Proving the ground-state spin of a ligand-centred triangle of ions of spin 3/2, 1/2 and 1/2, with a hole as the crystal field varies

The cluster has seven orbitals and eight electrons, with model parameters in eV:
- ion A: orbitals d₁, d₂ and d₃ at ε = −16; U = 8, J = 1
- ions B and C: orbital d₁ at ε = −4; U = 8
- ligand L: orbitals x and y at ε = −6; U = 3, J = 0.6
Each atom has Σ εᵢnᵢ + U Σ nᵢ↑nᵢ↓, plus Kanamori's (U − 5J/2)nᵢnⱼ − 2J Sᵢ·Sⱼ + J(c†ᵢ↑c†ᵢ↓cⱼ↓cⱼ↑ + h.c.) for each pair of its orbitals. The hopping −t Σσ (c†ᵢσ cⱼσ + h.c.) has t = 0.8 for A(d₁)–L(x); t = −0.4 for B(d₁)–L(x) and C(d₁)–L(x); t = 0.69 for B(d₁)–L(y); t = −0.69 for C(d₁)–L(y).

Let H(λ) be this Hamiltonian with λ eV added to the level of A(d₂). E(S) is the finite model's lowest energy with eight electrons and total spin S. Which spin is lowest at each point of 2 ≤ λ ≤ 5?

Lower bounds are rounded down, intervals where the spin is proved are rounded inwards, and those that contain a crossing outwards. Percentages come from the printed intervals.

Values on a grid prove nothing in between, but each E is a minimum of functions linear in λ, and so is concave. It therefore lies above the chord through any two lower bounds, between their points, and below the straight line ⟨H(λ)⟩ of any one trial state, whose slope is that state's occupation of the raised orbitals. The lower bounds below come from verified Cholesky factorizations (the numbers of multiplets are 490 for S = 0 and 588 for S = 1; 1.2 s in all), and the lines from the lowest state at each point, rounded upwards.

λ | E(0) ≥ | line above E(0) | E(1) ≥ | line above E(1) | other spins ≥
2 | −51.4439 | −53.4438 + 1.0001λ | −51.7905 | −53.7904 + 1.0001λ | −51.7386
3.5 | −50.0155 | −50.1498 + 0.0384λ | −50.2905 | −53.7904 + 1.0001λ | −50.2386
3.82 | −50.0041 | −50.1284 + 0.0326λ | −49.9705 | −53.7904 + 1.0001λ | −49.9186
4 | −49.9985 | −50.1178 + 0.0299λ | −49.8849 | −50.0047 + 0.03λ | −49.7386
5 | −49.9744 | −50.0717 + 0.0195λ | −49.8606 | −49.9583 + 0.0196λ | −49.5544

The lines above E(0) from λ = 4 and 5 meet at λ ≈ 4.433, at a height of −49.9853. The nearest rival chord, under E(1), is at −49.8744 there and clears both ends too, so S = 0 on that whole interval. Between λ = 3.5 and 3.82, the chord under E(0) minus the line −53.7904 + 1.0001λ above E(1) goes from 0.27455 to −0.034082, which gives S = 1 from 3.5 up to 3.7846. Between λ = 3.82 and 3.5, the chord under E(1) minus the line −50.1284 + 0.0326λ above E(0) goes from 0.033368 to −0.2762, which gives S = 0 from 3.82 down to 3.7856. The points were chosen one at a time, each near the middle of a long stretch that was still open. Using every interval's chords and the lines from its two ends, they decide this much:

point added | proved | share of the range left open
2 and 5 | S = 1 on (2, 2.18); S = 0 on (4.82, 5) | 88%
4 | S = 1 on (2, 3.24); S = 0 on (3.88, 5) | 21%
3.5 | S = 1 on (2, 3.78); S = 0 on (3.86, 5) | 2.7%
3.82 | S = 1 on (2, 3.7846); S = 0 on (3.7856, 5) | 0.033%

The triplet and the singlet cross somewhere in 3.7846 ≤ λ ≤ 3.7856. At λ = 3.82 their lines' slopes are 1.0001 and 0.0326, so raising λ favours the singlet.